Freezing one spin at a time: a lower bound for a 12-site piece of the triangular lattice in the Hubbard model

The sites, with one orbital each, lie on a triangular grid:

   1
 2   3       4   5
   6   7   8   9
    10  11
          12

The 19 nearest-neighbour bonds are 1–2–3, 4–5, 6–7–8–9, 10–11–12, 1–3, 2–6, 3–6, 3–7, 4–8, 4–9, 5–9, 6–10, 7–10, 7–11 and 8–11. The Hamiltonian is H = −t Σ hᵢⱼ + U Σ nᵢ↑nᵢ↓, where hᵢⱼ = Σσ (c†ᵢσ cⱼσ + h.c.) hops along a bond. Here t = 1 and U = 1, so energies are in units of t.

We bound E₀, the lowest energy of this finite lattice model with 12 electrons, from below using only 12×12 matrices.

Bounds are rounded outwards (lower ones down, upper ones up), unless marked “about”. Gaps and percentages come from the printed numbers.

The one-electron levels are −3.616, −2.630, −1.897, −0.626, −0.165, 0.461, 0.591, 1, 1.140, 1.651, 1.933 and 2.159, so 12 free electrons close a shell below a gap of 0.130. Minimizing the one-body part and the interaction separately gives about −16.95. From above, the best determinant found, with Sᶻ = 1, gives −13.828 and a Lanczos vector of spin 1 over 853,776 determinants gives E₀ ≤ −13.973, a correlation energy of 0.145.

Every multiplet has a state with six electrons of each spin. Write H = H↑ + H↓, where H↑ has the up spins' one-body terms and half of the interaction. The down electrons don't move in H↑ (a Falicov–Kimball model), so its minimum is found by freezing them on six sites, raising those by 0.5, and filling the lowest six levels. H↓ has the same minimum. There are 924 patterns, in 672 symmetry classes, and all were bounded in interval arithmetic in 0.03 s. These are the lowest eight and the highest two. A bond is cut if just one of its ends holds a frozen electron.

frozen on | equivalent patterns | bonds cut | moving electrons there | energy ≥
{2, 3, 4, 7, 9, 11} | 1 | 14 | 1.91 | −7.4460
{2, 3, 4, 5, 7, 9} | 1 | 10 | 2.02 | −7.4139
{2, 3, 4, 6, 7, 9} | 1 | 10 | 2.02 | −7.4089
{2, 3, 4, 7, 9, 10} | 1 | 13 | 2.00 | −7.3904
{2, 3, 4, 7, 8, 9} | 1 | 10 | 2.06 | −7.3883
{2, 4, 6, 7, 9, 11} | 1 | 14 | 2.00 | −7.3791
{2, 3, 4, 5, 9, 11} | 1 | 11 | 2.09 | −7.3709
{2, 4, 5, 7, 9, 11} | 1 | 12 | 2.08 | −7.3690
{5, 6, 8, 10, 11, 12} | 1 | 10 | 3.16 | −6.7900
{1, 2, 5, 8, 10, 12} | 1 | 13 | 3.08 | −6.7805

With {2, 3, 4, 7, 9, 11} frozen, the filled levels are −3.335, −2.341, −1.603, −0.539, −0.128 and 0.501, and the next is 0.926. Before rounding, the filled levels add up to the table's first energy, so E₀ ≥ 2×(−7.4460) = −14.8920. That closes 69% of the distance from −16.95 to the upper bound and leaves 634% of the correlation energy.

Nothing yet makes the frozen and the moving electrons share one density, as the two spins do at Sᶻ = 0 in any multiplet. Adding Σ wᵢ(nᵢ↑ − nᵢ↓) to H↑ and subtracting it from H↓ leaves H unchanged, and keeps the halves mirror images. A moving electron now pays wᵢ and a frozen one −wᵢ. The table gives mean densities per spin and site for the pattern above, each rounded on its own, and tuned values of w, with w₁ = 0.

equivalent sites | frozen | moving | trial state | w
1 | 0 | 0.76 | 0.56 | 0
2 | 1 | 0.30 | 0.49 | −0.03
3 | 1 | 0.31 | 0.47 | −0.08
4, 9 | 1 | 0.28 | 0.34 | −0.15
5 | 0 | 0.59 | 0.55 | −0.01
6 | 0 | 0.59 | 0.51 | −0.04
7 | 1 | 0.31 | 0.47 | −0.07
8 | 0 | 0.62 | 0.57 | −0.02
10 | 0 | 0.68 | 0.56 | 0.02
11 | 1 | 0.42 | 0.50 | −0.05
12 | 0 | 0.84 | 0.66 | 0.09

lowest patterns now | bonds cut | filled levels' sum ≥ | Σw over the pattern | energy ≥
{1, 2, 3, 8, 10, 12} | 11 | −7.1303 | −0.02 | −7.1103
{1, 4, 6, 8, 10, 12} | 13 | −7.2081 | −0.1 | −7.1081
{1, 4, 5, 6, 10, 12} | 11 | −7.1974 | −0.09 | −7.1074
{1, 2, 4, 8, 10, 12} | 12 | −7.1972 | −0.09 | −7.1072
{1, 4, 6, 10, 11, 12} | 11 | −7.2365 | −0.13 | −7.1065
{1, 5, 6, 10, 11, 12} | 10 | −7.0961 | 0.01 | −7.1061

So E₀ ≥ 2×(−7.1103) = −14.2206, and the gap shrinks by 73%, to 171% of the correlation energy. For other U and electron numbers N the same steps give:

U | N | a lowest pattern at w = 0 | bonds cut | E₀ ≥ | with tuned w | E₀ ≤ (determinant)
−4 | 12 | {1, 5, 6, 8, 10, 12} | 14 | −34.242 | −33.430 | −31.557
0.5 | 12 | {2, 3, 4, 7, 9, 11} | 14 | −15.884 | −15.479 | −15.317
2 | 12 | {2, 3, 4, 7, 9, 11} | 14 | −13.107 | −12.083 | −10.931
4 | 12 | {2, 3, 4, 7, 9, 11} | 14 | −10.242 | −9.292 | −6.697
8 | 12 | {2, 3, 4, 7, 9, 11} | 14 | −6.657 | −6.183 | −3.649
16 | 12 | {1, 4, 6, 7, 9, 11} | 15 | −3.718 | −3.535 | −1.863
1 | 6 | {1, 5, 12} | 5 | −15.864 | −15.575 | −15.483
1 | 8 | {3, 5, 8, 10} | 13 | −16.537 | −16.373 | −16.176
1 | 10 | {2, 3, 4, 7, 9} | 12 | −16.317 | −15.952 | −15.697
1 | 14 | {3, 4, 6, 7, 8, 9, 11} | 9 | −12.450 | −11.828 | −11.476
1 | 16 | {1, 2, 3, 6, 7, 8, 10, 11} | 3 | −9.070 | −8.676 | −8.413
1 | 18 | {1, 2, 3, 6, 7, 8, 10, 11, 12} | 2 | −5.270 | −4.717 | −4.556